A two-dimensional donor in a magnetic field B = 5

With a fixed charge and no spin, H = ½(p + A)² − 1/r, with A = (−2.5y, 2.5x), in effective atomic units. Enclose E, the lowest level with L_z = m = −3, in the 2D continuum.

Bounds, including intermediate ones, are rounded outwards (lower ones down, upper ones up), and each ε up to which W ≥ 0 is proved is rounded down. Gaps and percentages come from the printed numbers.

In this sector H = H₀ − 1/r with H₀ = ½p² + 3.125r² − 7.5. Its transverse frequency is 2.5. Its spectrum in the sector starts at E₀ = 4·2.5 − 7.5 = 2.5.

Dropping the diamagnetic term leaves the Coulomb level n = 7/2, so E ≥ −2/49 − 7.5. By the diamagnetic inequality, 0.445(p + A)² − 1/r ≥ −2/0.89. The rest of H is at least 0.2749, so E ≥ −1.9723. The tangent 3.125r² ≥ 7.2929 − 4.255/r² turns |m| = 3 into 0.7 and n into 1.2, so E ≥ −0.5544. Giving 0.044p² to the attraction puts its level n = 7/2 at −(2/49)/0.088. Then H₀ − 0.044p² starts at 10·√0.912 − 7.5 ≥ 2.0498. Together, E ≥ 1.5859. From above, the trial function r³ e^(−λr) with n = 7/2 has ⟨H⟩ = 0.5λ² − (2/7)λ − 7.5 + 56.25/λ², and λ = 3.3 gives E ≤ 2.1675.

To prove E ≥ ε, show that H − ε has no negative eigenvalue. For a share t of the kinetic energy, write H − ε = [t(p² + λ²)/2 − 1/r] + W. The bracket is diagonal in the Sturmians, which are Coulomb functions with the common exponent λ and ⟨1/r⟩ = 1. Its entries are tλn − 1, with n = radial nodes + |m| + ½, so only the first few are negative. If W ≥ 0, then W ≥ WP(PWP)⁻¹PW for any projector P (Aronszajn), and with P on a few Sturmians that leaves a finite matrix. For one function φ, with w = ⟨s, Wφ⟩ on each Sturmian s, the determinant changes sign, so that one negative eigenvalue is lifted, if ⟨φ, Wφ⟩ + Σw²/(tλn − 1) < 0. Sturmians left out of a table have w = 0.

Take t = 0.0681, λ = 4 and ε = 1.6086. Then H₀ − 0.03405p² starts at 10·√0.9319 − 7.5 ≥ 2.1534. That is at least ε + tλ²/2 = 2.1534, so W ≥ 0. For the single Sturmian φ with n = 7/2,
  Wφ = [13.0466/r − 17.1086 + 3.125r²]φ.
The table has each operator's element between s and φ at λ = 1. By scaling, w is their sum with the weights −17.1086/4 = −4.27715 and 3.125/4³ ≈ 0.0488281, plus 13.0466 for s = φ.
s (n) | overlap | r² | w | tλn − 1 | w²/(tλn − 1)
7/2 | 7/2 | 63 | 1.1527 | −0.0466 | −28.513
9/2 | −√7/2 | −27√7 | 2.1701 | 0.2258 | 20.856
11/2 | 0 | 27√7/2 | 1.7440 | 0.4982 | 6.1051
13/2 | 0 | −3√21/2 | −0.33564 | 0.7706 | 0.14619
The last column and ⟨φ, Wφ⟩ = 1.1527 add up to −0.25 < 0. That lifts the bracket's only negative entry, so E ≥ 1.6086.

Now P takes all Sturmians with n ≤ N. The upper bound is Rayleigh–Ritz's in the same shells, with its own λ, and both are checked in interval arithmetic.
N | functions | λ | t | lower | upper | gap/binding | seconds, given λ
7/2 | 1 | 4 | 0.0681 | 1.608 | 2.22 | 0.69 | 0.01
9/2 | 2 | 5 | 0.05064 | 1.610 | 1.76 | 0.17 | 0.01
11/2 | 3 | 6 | 0.03857 | 1.6109 | 1.659 | 0.054 | 0.01
15/2 | 5 | 6 | 0.0385 | 1.61261 | 1.6168 | 0.0047 | 0.01
19/2 | 7 | 5 | 0.05051 | 1.612802 | 1.61352 | 8.1e-4 | 0.01
25/2 | 10 | 8 | 0.02396 | 1.61275 | 1.612895 | 1.6e-4 | 0.01
33/2 | 14 | 8 | 0.02395 | 1.61289081 | 1.61289152 | 8.0e-7 | 0.01
λ and t are only roughly tuned in each row, so a row can do worse than an earlier bound. The binding energy obeys 0.88710848 ≤ E₀ − E ≤ 0.88710919, and relative gaps use its lower end. The earlier lower bounds fall short of the best upper one by 1030% (free atom), 404% (diamagnetic inequality), 244% (tangent), 3.0% (shared kinetic energy) and 0.48% (one-function projection). For a host like ZnSe (mass 0.16, permittivity 9) the energy unit is 53.8 meV, so this level lies about 47.7 meV below E₀ at 371 T.

At N = 25/2 and λ = 8, a small t leaves more Sturmians with tλn < 1, and a large t makes W ≥ 0 fail sooner:
t | 1/(tλ) | W ≥ 0 is proved up to ε = | lower
0.002 | 62.5 | 2.4259 | none found
0.006 | 20.8 | 2.2779 | none found
0.01 | 12.5 | 2.1298 | 1.600
0.02396 | 5.22 | 1.61275 | 1.61275
0.047 | 2.66 | 0.7581 | 0.757

The best Ritz function's moments (uncertified), with the first trial's in brackets, are ⟨1/r⟩ ≈ 0.899 (0.943) and ⟨r²⟩ ≈ 1.53 (1.65).

Other levels, bounded the same way:
sector | level | lower | upper | level − E ≥ | ≤
m = 0 | 1 | −1.22644 | −1.22624 | −2.83934 | −2.83913
m = −1 | 1 | 1.02792 | 1.02795 | −0.58498 | −0.58494
m = −2 | 1 | 1.42585 | 1.42591 | −0.18705 | −0.18698

The sector's lowest level of H + gr² is concave in g, and its slope is the mean ⟨r²⟩. So the chords between lower bounds at ±g and E ≤ 1.61289152 enclose that mean.
g | lower at g | lower at −g | mean ≥ | ≤
0.9 | 2.90471253 | 0.12217656 | 1.43 | 1.66
0.09 | 1.74963181 | 1.47421183 | 1.519 | 1.541
0.009 | 1.62665075 | 1.59911145 | 1.5288 | 1.5312
The magnetic moment is −dE/dB = 1.5 − 1.25⟨r²⟩, so it lies between −0.4140 and −0.4110.